A correlation in the Ising antiferromagnet on a two-dimensional net with coordination 4

The infinite net has sites A, B and C in each cell (x,y). The bonds are A–B, A–B(−1,0), A–C, A–C(0,−1), B–C, B–C(0,−1) and their translates, where a bare letter means cell 0. Each site has a spin + or −, and δᵢⱼ is 1 for equal spins and 0 otherwise. The Boltzmann weight has a factor (3/4)^δᵢⱼ for each bond. Up to a shift of the energy's zero, that is H = −ΣJσᵢσⱼ with βJ = −0.144. Bound ⟨δᵢⱼ⟩ on sites A and C, averaged over the lattice's symmetries, in any periodic Gibbs state.

Bounds are rounded outwards (lower ones down, upper ones up), and the gaps between them come from the printed numbers.

Averaging over lattice symmetries and reversing all spins keeps a state Gibbs. In a Gibbs state any finite set of free sites has Boltzmann probabilities given its boundary (the Dobrushin–Lanford–Ruelle equations), but the boundary's distribution is unknown. So any quantity's average lies between its least and greatest conditional mean, and terms that average to zero by symmetry may be added to it first. The tables give these conditional means, with one boundary state for each distinct row of means, and in each ⟨X⟩ is the wanted average.

Let site 0 = A be free, with the boundary 1 = B, 2 = B(−1,0), 3 = C, 4 = C(0,−1). Take X = (δ₀₃ + δ₀₄)/2 and Y = (δ₁₃ + δ₁₄)/2. By symmetry ⟨X⟩ = ⟨Y⟩.
boundary | odds +:− | X | Y | X − (1/9)(X − Y)
++++ | 81:256 | 81/337 | 1 | 0.325
+++− | 9:16 | 1/2 | 1/2 | 0.500
++−− | 1:1 | 1/2 | 0 | 0.444
+−++ | 9:16 | 9/25 | 1 | 0.431
+−−− | 16:9 | 9/25 | 0 | 8/25
X − (1/9)(X − Y) is least at +−−−, so ⟨X⟩ ≥ 8/25. X is greatest at +++− and ++−−, so ⟨X⟩ ≤ 1/2.

Let sites 0 = C(0,−1) and 1 = A be free, with the boundary 2 = A(0,−1), 3 = B(0,−1), 4 = B, 5 = B(−1,0), 6 = C. Take X = δ₀₁, Y = δ₀₄, V = δ₁₄ and W = δ₂₃. By symmetry ⟨X⟩ = ⟨Y⟩ and ⟨V⟩ = ⟨W⟩.
boundary | odds ++:+−:−+:−− | X | Y | V | W | X + (1/58)(X − Y) − (1/58)(V − W) | X − (11/49)(X − Y) + (1/81)(V − W)
+++++ | 729:2304:2304:4096 | 0.5115 | 0.3215 | 0.3215 | 1 | 0.526 | 0.460
++++− | 81:144:256:256 | 337/737 | 225/737 | 337/737 | 1 | 0.469 | 0.416
+++−− | 81:81:256:144 | 225/562 | 81/281 | 337/562 | 1 | 0.409 | 0.370
++−++ | 9:16:16:16 | 25/57 | 32/57 | 32/57 | 1 | 0.444 | 0.461
++−+− | 9:9:16:9 | 18/43 | 25/43 | 18/43 | 1 | 0.426 | 0.448
++−−− | 144:81:256:81 | 225/562 | 337/562 | 81/281 | 1 | 0.409 | 0.436
+−+++ | 81:256:144:256 | 337/737 | 337/737 | 225/737 | 0 | 0.452 | 278/603
+−++− | 9:16:16:16 | 25/57 | 25/57 | 25/57 | 0 | 0.431 | 0.444
+−+−− | 9:9:16:9 | 18/43 | 18/43 | 25/43 | 0 | 1019/2494 | 0.426
X + (1/58)(X − Y) − (1/58)(V − W) is least at +−+−−, so ⟨X⟩ ≥ 1019/2494. X − (11/49)(X − Y) + (1/81)(V − W) is greatest at +−+++, so ⟨X⟩ ≤ 278/603.

Let sites 0 = C(0,−1), 1 = A and 2 = B be free, with the boundary 3 = A(0,−1), 4 = B(0,−1), 5 = B(−1,0), 6 = C, 7 = A(1,0). Take X = (δ₀₁ + δ₀₂)/2, Y = (δ₀₃ + δ₀₄ + δ₁₆ + δ₂₆)/4 and V = (δ₀₃ + δ₀₄)/2. By symmetry ⟨X⟩ = ⟨Y⟩ and ⟨X⟩ = ⟨V⟩.
boundary | X | Y | V | X + (1/9)(X − Y) + (3/16)(X − V) | X − (3/14)(X − V)
+++++ | 449/961 | 0.393 | 0.393 | 0.489 | 0.451
++++− | 0.4554 | 0.4157 | 0.3760 | 0.475 | 0.438
+++−+ | 25/57 | 0.421 | 9/25 | 0.455 | 0.422
+++−− | 0.422 | 0.383 | 0.344 | 0.441 | 0.405
++−+− | 25/57 | 25/57 | 9/25 | 0.453 | 0.422
++−−− | 225/562 | 0.344 | 0.329 | 0.4200 | 0.385
+−+++ | 0.43314 | 0.43800 | 1/2 | 0.4201 | 0.447
+−++− | 25/57 | 107/228 | 1/2 | 0.424 | 103/228
+−+−+ | 25/57 | 1/2 | 1/2 | 0.4203 | 103/228
X + (1/9)(X − Y) + (3/16)(X − V) is least at ++−−−, so ⟨X⟩ ≥ 0.4200. X − (3/14)(X − V) is greatest at +−++− and +−+−+, so ⟨X⟩ ≤ 103/228.

Using every such identity gives a linear program for the boundary states' probabilities. Each row below adds one set of free sites, which replaces any that it contains. Gaps are relative to |⟨δᵢⱼ⟩ − 1/2|, the distance from random states, which is 0.0631 at the last row's midpoint.
region added | unknowns | ⟨δᵢⱼ⟩ ≥ | ⟨δᵢⱼ⟩ ≤ | gap | time
each single site | 11 | 0.359 | 0.500 | 223% | 0.01 s
A, B | 10 | 0.372 | 0.500 | 203% | <0.01 s
C(0,−1), A | 21 | 0.420 | 0.452 | 51% | 0.01 s
B(−1,0), A | 35 | 0.420 | 0.452 | 51% | 0.02 s
C(0,−1), A, B | 24 | 0.420 | 0.452 | 51% | 0.01 s
A, C, A(0,1) | 44 | 0.427 | 0.446 | 30% | 0.02 s
C(0,−1), A, B, C | 48 | 0.427 | 0.444 | 27% | 0.02 s
A, B, C, A(0,1), B(0,1) | 42 | 0.4313 | 0.4407 | 15% | 0.02 s
C(0,−1), A, B, C, A(0,1), B(0,1) | 50 | 0.4349 | 0.4389 | 6.3% | 0.03 s
C(0,−1), A, B, C, A(0,1), B(0,1), C(0,1) | 58 | 0.4351 | 0.4387 | 5.7% | 0.05 s

In row 10, the range is [0.4314, 0.4388] from one region and its own symmetries alone, the same with identities between single sites and [0.4351, 0.4387] with those between pairs. The largest shifts, in total variation, that each neighbour alone can cause in a site's distribution sum to as much as 4×7/50 = 0.560, so Dobrushin's criterion proves the Gibbs state unique. With the weight (3/4)^(δᵢⱼ) changed to w^(δᵢⱼ), row 10 gives [0.2713, 0.3711] at w = 2/5, [0.3850, 0.4055] at w = 3/5, [0.4577, 0.4587] at w = 5/6 and [0.4772, 0.4774] at w = 10/11.